Quantum free energy of a crystal with the L1₂ structure at T = 1/8

An infinite crystal has lattice vectors (2, 0, 0), (0, 2, 0) and (0, 0, 2), with A of mass 1 at (0, 0, 0) and B of mass 4 at (0, 1, 1), (1, 0, 1), (1, 1, 0). Each pair along a unit vector n has energy ½κ(n·(u − u′))² in its displacements, with κ = 2 at distance √2 and κ = 1 at distance 2. With ħ and Boltzmann's constant 1, bound W, the excess of the quantum over the classical free energy per mode.

Bounds are rounded outwards (lower ones down, upper ones up), and the gaps between them come from the printed numbers.

W is the mean of g = T ln(sinh y/y), y = 4√x, over the eigenvalues x = ω² of D, the matrix of force constants with each row divided by the mass of its site. As a sum of T ln(1 + x/ν²) over Matsubara frequencies ν, g(x) has derivatives of alternating sign. Since (a − b)² ≤ 2a² + 2b² for each spring, x is at most twice the highest ω² of one atom with the rest clamped, so x ≤ 20.

Site A has twelve springs of 2 to mass 4 and six springs of 1 to mass 1, so its own block of D has eigenvalues 10, 10, 10 and it adds to tr D² 3×10² + 12×1 + 6×1 = 318.
Each of the three sites B has eight springs of 2 to mass 4, four springs of 2 to mass 1 and six springs of 1 to mass 4, so its own block of D has eigenvalues 5/2, 5/2, 5/2 and it adds to tr D² 3×(5/2)² + 8×1/4 + 4×1 + 6×1/16 = 201/8.

For k = 0, 1, …, the moments mₖ = ⟨xᵏ⟩ begin 1, 35/8, 1049/32, 20447/64, 1750521/512, 38825385/1024. The means of (20 − x)xᵏ begin 125/8, 1751/32, 21513/64, 1520999/512, 31195455/1024.

A Gauss, Radau or Lobatto rule replaces the spectrum by a few weighted nodes with the same moments up to order K, fixing none, one or both ends of x's range as nodes. The others are the roots of a polynomial that is orthogonal under the weight which vanishes at those ends. The rule integrates a Hermite interpolant of g, whose remainder has one sign, so rules with a node at 0 give lower bounds and the others upper bounds.
K = 1: Lobatto gives (25/32) g(0) + (7/32) g(20), so W ≥ 0.391.
   Gauss gives g(35/8), so W ≤ 0.694.
K = 2: Radau gives (873/2098) g(0) + 0.5839 g(1049/140), so W ≥ 0.573.
   Radau gives 0.9471 g(1751/500) + 0.05292 g(20) ≈ 0.566 + 0.095, so W ≤ 0.661.
K = 3: Lobatto gives 0.3359 g(0) + 0.6428 g(6.143) + 0.02131 g(20) ≈ 0 + 0.5566 + 0.0381, so W ≥ 0.594.
   Gauss, from the roots of 13968x² − 180292x + 330889, gives 0.7452 g(2.216) + 0.2548 g(10.69) ≈ 0.324 + 0.313, so W ≤ 0.637.
K = 4: Radau, from the roots of x² − 13.87960x + 30.97287, gives 0.097855 g(0) + 0.678494 g(2.79396) + 0.223651 g(11.0856) ≈ 0 + 0.34712 + 0.28056, so W ≥ 0.6276.
   Radau, from the roots of x² − 12.4107x + 21.9492, gives 0.7279 g(2.136) + 0.26961 g(10.274) + 0.002496 g(20) ≈ 0.3082 + 0.3228 + 0.0045, so W ≤ 0.6355.

Gaps are relative to the last row's midpoint, W ≈ 0.633, and some odd K are skipped.
K | W ≥ | W ≤ | gap/W
5 | 0.6294 | 0.6339 | 0.71%
6 | 0.6315 | 0.6336 | 0.33%
7 | 0.6318 | 0.6330 | 0.19%
8 | 0.63250 | 0.63293 | 0.068%
10 | 0.63266 | 0.63282 | 0.025%
12 | 0.632729 | 0.632770 | 0.0065%
These rules and 12 exact moments took 2 s. The Wigner–Kirkwood series begins 35/24 − 1049/180 + 23368/405 − 1167014/1575 ≈ −687.6, with growing terms. Over a range of T, K = 8 gives:
T | W ≥ | W ≤
1/2 | 0.305630 | 0.305632
1/4 | 0.473111 | 0.473137
1/8 | 0.63250 | 0.63293
1/16 | 0.7542 | 0.7557
1/32 | 0.8363 | 0.8387

The derivatives of √x alternate too, so the K = 12 rules put the zero-point energy per mode at 0.9633 ≤ ⟨ω⟩/2 ≤ 0.9645.